Ground state of a quantum graph with two independent loops and four Dirichlet ends

The wires are AB, AC, BD, CE, CF, EG, FG, DO, EO, FO of length 1; AD, GH, BO of length 3. On each, the Hamiltonian is −d²/dx². At an end marked O, ψ = 0. At the vertices A to H, ψ is continuous and its outgoing slopes add up to zero. Bound the lowest level λ₁.

Bounds are rounded outwards (lower ones down, upper ones up), and the tabulated energies are rounded up. Gaps come from the printed bounds.

The total length is 19, and cutting GH would isolate a part from O, so rearrangement onto an interval with one free end gives λ₁ ≥ π²/1444 ≥ 0.00683.

The torsion function w solves −w″ = 1. Its vertex values, named after the vertices, obey Σ(own − neighbour's)/ℓ = Σℓ/2, summed over a vertex's wires, of lengths ℓ:

14A − 6B − 6C − 2D = 15
−6A + 14B − 6D = 15
−2A + 6C − 2E − 2F = 3
−2A − 6B + 14D = 15
−2C + 6E − 2G = 3
−2C + 6F − 2G = 3
−6E − 6F + 14G − 2H = 15
−2G + 2H = 9

So (A, B, C, D, E, F, G, H) = (600, 525, 520, 405, 414, 414, 590, 986)/88.

wire | ℓ | w, with x from the first end | maximum | ∫w | ∫w²
AB | 1 | 75/11 − 31x/88 − x²/2 | 75/11 at A | 6.48 | 42.0
AC | 1 | 75/11 − 9x/22 − x²/2 | 75/11 at A | 6.45 | 41.6
AD | 3 | 75/11 + 67x/88 − x²/2 | 7.108 at x = 67/88 | 19.38 | 126.8
BD | 1 | 525/88 − 19x/22 − x²/2 | 5.966 at B | 5.37 | 29.0
CE | 1 | 65/11 − 31x/44 − x²/2 | 65/11 at C | 5.39 | 29.2
CF | 1 | 65/11 − 31x/44 − x²/2 | 65/11 at C | 5.39 | 29.2
EG | 1 | 207/44 + 5x/2 − x²/2 | 295/44 at G | 191/33 | 33.8
FG | 1 | 207/44 + 5x/2 − x²/2 | 295/44 at G | 191/33 | 33.8
GH | 3 | 295/44 + 3x − x²/2 | 493/44 at H | 1281/44 | 287.9
BO | 3 | 525/88 − 43x/88 − x²/2 | 5.966 at B | 11.20 | 51.0
DO | 1 | 405/88 − 361x/88 − x²/2 | 4.602 at D | 2.38 | 7.5
EO | 1 | 207/44 − 185x/44 − x²/2 | 207/44 at E | 2.44 | 7.8
FO | 1 | 207/44 − 185x/44 − x²/2 | 207/44 at F | 2.44 | 7.8

For a positive function, the least value of −w″/w is a lower bound (Barta), so λ₁ ≥ 1/max w ≥ 0.08924. As a trial state, w gives λ₁ ≤ ∫w/∫w² ≈ 107.6/727.4, at most 0.1480.

Grounding one more vertex (ψ = 0 there) gives a lowest level of at most λ₂. The new torsion function peaks at 19/2 for A, 41/4 for B, 33/4 for C, 10.58 for D, 7.810 for E, 7.810 for F, 5.775 for G and 6.567 for H. With G grounded it has A = 425/82, B = 1635/328, C = 135/41, D = 1295/328, E = 131/82, F = 131/82, H = 9/2 and peaks on AD, so Barta gives λ₂ ≥ 0.173.

The energy of w is 107.6/727.4 ≈ 0.14792, and its variance is 19/727.4 − 0.14792² ≈ 0.00424. Temple's bound is 0.14792 − 0.00424/(0.173 − 0.14792), which leaves nothing. Each further step solves −v″ = w and replaces w by v. The table gives its energy and variance, and Temple's bound both with λ₂ ≥ 0.173 and with λ₂ ≥ 0.233, which an exact count of levels proves.

step | upper | variance | lower, with 0.173 | with 0.233 | smaller gap/upper | time so far
1 | 0.14793 | 0.00424 | no bound | 0.0980 | 34% | <1 ms
2 | 0.13875 | 0.000431 | 0.1261 | 0.1341 | 3.4% | 2 ms
3 | 0.13592 | 0.000142 | 0.1320 | 0.1344 | 1.1% | 3 ms
4 | 0.134952 | 4.8×10⁻⁵ | 0.13369 | 0.13446 | 0.36% | 5 ms

With the bound on λ₂ at 1.73 times the last energy, this converges slowly. On a wire of length ℓ, a solution of energy k² is fixed by its end values, which allows an exact count. The number of levels below k² is Σ⌊kℓ/π⌋ plus the number of negative Gaussian pivots of the vertex matrix with diagonal Σ cot kℓ and off-diagonals −1/sin kℓ.

Here every kℓ is below π, so only the pivots count.

k | pivots, A to H | count
0.3666 | 5.72, 4.36, 6.03, 2.52, 6.31, 5.95, 2.48, 0.00057 | 0
0.3667 | 5.72, 4.36, 6.02, 2.52, 6.30, 5.95, 2.47, −1.0×10⁻⁵ | 1

The count alone gives 0.134395 ≤ λ₁ ≤ 0.134469. The iteration's best lower bound is sharper, so in all 0.13446 ≤ λ₁ ≤ 0.134469.